Casimir bounds for spins 1 on a 3×4 grid

All 12 sites have spin s = 1. H = Σ J Sᵢ·Sⱼ over 17 bonds:
J = 1 on 1–2, 1–5, 2–3, 2–6, 3–4, 3–7, 4–8, 5–6, 5–9, 6–7, 6–10, 7–8, 7–11, 8–12, 9–10, 10–11, 11–12
Bound E₀, the lowest of its 531,441 energies, by splitting H into solvable pieces.

Bounds, including those in the coupled state's steps, are rounded outwards (lower ones down, upper ones up). Gaps, the slack and its shares come from the printed numbers.

If H is a sum of pieces, E₀ is at least the sum of their lowest eigenvalues. S(A) sums the spins on the sites A, so S(A)² = Σ s(s+1) + 2Σ Sᵢ·Sⱼ. Two such spins of sizes a and b, coupled to c (written a ⊗ b → c), have S(A)·S(B) = [c(c+1) − a(a+1) − b(b+1)]/2. Images are under the 4 symmetries generated by (1 4)(2 3)(5 8)(6 7)(9 12)(10 11) and (1 9)(2 10)(3 11)(4 12).

Minimizing each bond, E₀ ≥ −17×1×(1 + 1) = −34. That would need S₆·S(2,5,7,10) = −4×2 = −8, below its minimum −5.

A star is a site with some of its neighbours. A linear program shares the couplings among stars:
  0.5 S₆·S(2,5,7,10) ≥ −0.5×1×(4 + 1) = −2.5; likewise S₇·S(3,6,8,11)
  0.5 S₂·S(1,3,6) ≥ −0.5×1×(3 + 1) = −2; likewise S₃·S(2,4,7), S₁₀·S(6,9,11) and S₁₁·S(7,10,12)
  0.5 S₅·S(1,6,9) ≥ −0.5×1×(3 + 1) = −2; likewise S₈·S(4,7,12)
  0.5 S₁·S(2,5) ≥ −0.5×1×(2 + 1) = −1.5; likewise S₄·S(3,8), S₉·S(5,10) and S₁₂·S(8,11)
Pairs in several pieces get their full J: 2×0.5 = 1 on 1–2, 1–5, 2–3, 2–6, 5–6, 6–7 (and pairs equivalent by symmetry). So E₀ ≥ −2×2.5 − 4×2 − 2×2 − 4×1.5 = −23. Bicliques such as S(1,6)·S(2,5) gain nothing.

Any state's mean energy bounds E₀ from above. A collinear state with 2, 4, 5, 7, 10, 12 down satisfies every bond and gives −17×1 = −17. In a coupled state Sᵢ acts as gᵢS(A) (projection theorem), with g = 1 at first. Joining A to B adds the energy K times the product S(A)·S(B), where K = Σ J gᵢgⱼ over the bonds between them:
  Align S(1,6,9) to 3: g = 1/3.
  Align S(4,7,12) to 3: g = 1/3.
  S(1,6,9) with S₅, 3 ⊗ 1 → 2: product (6 − 12 − 2)/2 = −4, K = 3×1×(1/3) = 1, energy −4; g scales by (12 − 4)/6 = 4/3 and −1/3.
  S(4,7,12) with S₈, 3 ⊗ 1 → 2: product (6 − 12 − 2)/2 = −4, K = 3×1×(1/3) = 1, energy −4; g scales by (12 − 4)/6 = 4/3 and −1/3.
  S(4,7,8,12) with S₁₀, 2 ⊗ 1 → 3: product (12 − 6 − 2)/2 = 2, K = 0, energy 0; g scales by (6 + 2)/12 = 2/3 and 1/3.
  S(4,7,8,10,12) with S₁₁, 3 ⊗ 1 → 2: product (6 − 12 − 2)/2 = −4, K = 2×1×(8/27) + 1×(1/3) = 25/27, energy −100/27; g scales by (12 − 4)/6 = 4/3 and −1/3.
  S₂ with S(4,7,8,10,11,12), 1 ⊗ 2 → 3: product (12 − 2 − 6)/2 = 2, K = 0, energy 0; g scales by (2 + 2)/12 = 1/3 and 2/3.
  S(2,4,7,8,10,11,12) with S₃, 3 ⊗ 1 → 2: product (6 − 12 − 2)/2 = −4, K = 1×(1/3) + 2×1×(64/243) = 209/243, energy −836/243; g scales by (12 − 4)/6 = 4/3 and −1/3.
  S(1,5,6,9) with S(2,3,4,7,8,10,11,12), 2 ⊗ 2 → 0: product (0 − 6 − 6)/2 = −6, K = 2×1×(4/9)×(4/9) + 1×(256/729)×(4/9) + 2×1×(32/81)×(4/9) = 5920/6561, energy < −5.413.
So E₀ ≤ −2×4 − 100/27 − 836/243 − 5.413 < −20.557, with S = 0.

method | certified E₀ | relative gap to −21.698
17 bonds | ≥ −34.000 | 57%
+ 50 stars | ≥ −23.000 | 6.0%
+ 6 bicliques | ≥ −23.000 | 6.0%
+ mixtures of S(A)², S(B)², S(A)·S(B) on pairs, ≤ 6 connected sites, stars or bicliques (0.1 s) | ≥ −23.000 | 6.0%
SDP, ⟨O†O⟩ ≥ 0 for O linear in the spins (22 moments, <0.1 s) | ≥ −34.001 | 57%
SDP, O quadratic (621 moments, 0.5 s) | ≥ −21.856 | 0.73%
collinear | ≤ −17.000 | 22%
coupled | ≤ −20.557 | 5.3%
matrix-product state (80 multiplets kept, S = 0, 0.7 s) | ≤ −21.698 | 0

Uncertified ⟨Sᵢ·Sⱼ⟩, averaged over images, in the matrix-product state (coupled state in brackets): −1.413 (−1.119) on 1–2, −1.349 (−1.333) on 1–5, −1.177 (−1.333) on 2–3, −1.201 (−1.119) on 2–6, −1.176 (−1.333) on 5–6, −1.142 (−0.936) on 6–7. The last split's slack, −21.698 + 23 = 1.302, divides among its pieces by how far their means in that state (from unrounded correlations) exceed their minima:
piece | mean | minimum | share with images
0.5 S₁·S(2,5) | −1.38 | −1.5 | 37%
0.5 S₂·S(1,3,6) | −1.896 | −2 | 32%
0.5 S₆·S(2,5,7,10) | −2.36 | −2.5 | 22%
0.5 S₅·S(1,6,9) | −1.937 | −2 | 10%
Rounding makes the shares total 101%.